A waveguide of width 5 with two bulges

x | 0 | 2 | 3 | 5 | 11 | 13 | 19 | 21 | 23 | 24 | 26
ceiling | 5 | 6 | 6 | 5 | 5 | 8 | 8 | 7 | 6 | 6 | 5
floor | 0 | −2 | −3 | −3 | −3 | −2 | −1 | −1 | −2 | −1 | 0

Two hard walls run straight between these heights, and level beyond them. Bound the eigenvalues λₙ of −∇² below the continuum.

Bounds are rounded outwards (lower ones down, upper ones up), and all levels with the potential V are rounded down. Gaps and percentages come from the printed numbers.

The continuum's edge is π²/25 = 0.3947842. A cross-section of width w costs at least V = π²/w², so the lowest level of −f″ + Vf is a lower bound. Trial states f(x) times the local transverse ground state instead see W = V + (π²(a² + ab + b²)/3 + (a − b)²/4)/w², where a and b are the floor's and ceiling's slopes. So every level of −f″ + Wf is an upper bound (Born–Huang).

x | w | a, b | Ww²
0 to 2 | 5 to 8 | −1, 1/2 | 5π²/4 + 9/16 = 12.90
2 to 3 | 8 to 9 | −1, 0 | 4π²/3 + 1/4 = 13.41
3 to 5 | 9 to 8 | 0, −1/2 | 13π²/12 + 1/16 = 10.75
5 to 11 | 8 | 0, 0 | π² = 9.870
11 to 13 | 8 to 10 | 1/2, 3/2 | 25π²/12 + 1/4 = 20.81
13 to 19 | 10 to 9 | 1/6, 0 | 109π²/108 + 1/144 = 9.968
19 to 21 | 9 to 8 | 0, −1/2 | 13π²/12 + 1/16 = 10.75
21 to 23 | 8 | −1/2, −1/2 | 5π²/4 = 12.34
23 to 24 | 8 to 7 | 1, 0 | 4π²/3 + 1/4 = 13.41
24 to 26 | 7 to 5 | 1/2, −1/2 | 13π²/12 + 1/4 = 10.94

At the energy edge − κ², the solution that decays on the left starts with f′/f = κ. By Sturm, a level lies lower exactly if f has a node or ends with f′/f < −κ. In unit steps, integrate with each step's least V at κ = 0.51, and with its largest W at κ = 0.47. The integration carries unrounded values.

to x | w there | least V | f′/f | largest W | f′/f
1 | 13/2 | 0.234 | 0.406 | 0.516 | 0.547
2 | 8 | 0.154 | 0.303 | 0.305 | 0.441
3 | 9 | 0.122 | 0.222 | 0.210 | 0.332
4 | 17/2 | 0.122 | 0.171 | 0.149 | 0.230
5 | 8 | 0.137 | 0.148 | 0.168 | 0.182
6 | 8 | 0.154 | 0.146 | 0.154 | 0.137
7 | 8 | 0.154 | 0.144 | 0.154 | 0.103
8 | 8 | 0.154 | 0.143 | 0.154 | 0.075
9 | 8 | 0.154 | 0.142 | 0.154 | 0.052
10 | 8 | 0.154 | 0.142 | 0.154 | 0.030
11 | 8 | 0.154 | 0.141 | 0.154 | 0.010
12 | 9 | 0.122 | 0.112 | 0.325 | 0.153
13 | 10 | 0.099 | 0.068 | 0.257 | 0.203
14 | 59/6 | 0.099 | 0.030 | 0.103 | 0.108
15 | 29/3 | 0.102 | −0.003 | 0.107 | 0.036
16 | 19/2 | 0.106 | −0.033 | 0.110 | −0.028
17 | 28/3 | 0.109 | −0.060 | 0.114 | −0.091
18 | 55/6 | 0.113 | −0.087 | 0.119 | −0.163
19 | 9 | 0.117 | −0.114 | 0.123 | −0.257
20 | 17/2 | 0.122 | −0.144 | 0.149 | −0.382
21 | 8 | 0.137 | −0.165 | 0.168 | −0.627
22 | 8 | 0.154 | −0.175 | 0.193 | −1.615
23 | 8 | 0.154 | −0.188 | 0.193 | node
24 | 7 | 0.154 | −0.207 | 0.274 | –
25 | 6 | 0.201 | −0.178 | 0.304 | –
26 | 5 | 0.274 | −0.054 | 0.438 | –

The first ends above −0.51 with no node, so no level is below 0.1346. The second has a node, so λ₁ ≤ 0.1739. These and finer steps give these levels, where with V only the first is a bound:

step | levels with V | with W
1 | 0.1358, 0.1870, 0.2393, 0.3199, 0.39318 | 0.1661, 0.2145, 0.2996, 0.3753
1/4 | 0.1388, 0.1916, 0.2470, 0.3286 | 0.1616, 0.2093, 0.2882, 0.3615
1/32 | 0.1398, 0.1931, 0.2495, 0.3315 | 0.1604, 0.2078, 0.2851, 0.3577

Cutting off a lead 1.5 widths down with a Robin wall of coefficient κ leaves a tail that costs at least its threshold minus κ². So λₙ is at least the smaller of that and the cut region's n-th level, which finite elements bound by Lehmann–Goerisch. The same functions, with tails that decay at the rate κ, give upper bounds. Binding is the edge minus the upper bound.

n | κ | lower | upper | binding/edge | gap/binding
1 | 0.4922 | 0.152442 | 0.152444 | 61.4% | 0.00083%
2 | 0.441 | 0.200259 | 0.200261 | 49.3% | 0.0010%
3 | 0.3558 | 0.268137 | 0.268139 | 32.1% | 0.0016%
4 | 0.2386 | 0.337816 | 0.337818 | 14.4% | 0.0035%

Neumann cuts at x = 0 and 26 leave level 5 at or above 0.4122, so exactly four levels lie below the edge. Of the binding energies of the first four, in steps of 1/32, V gives 105%, 104%, 115% and 111%, and W gives 97%, 96%, 87% and 65%.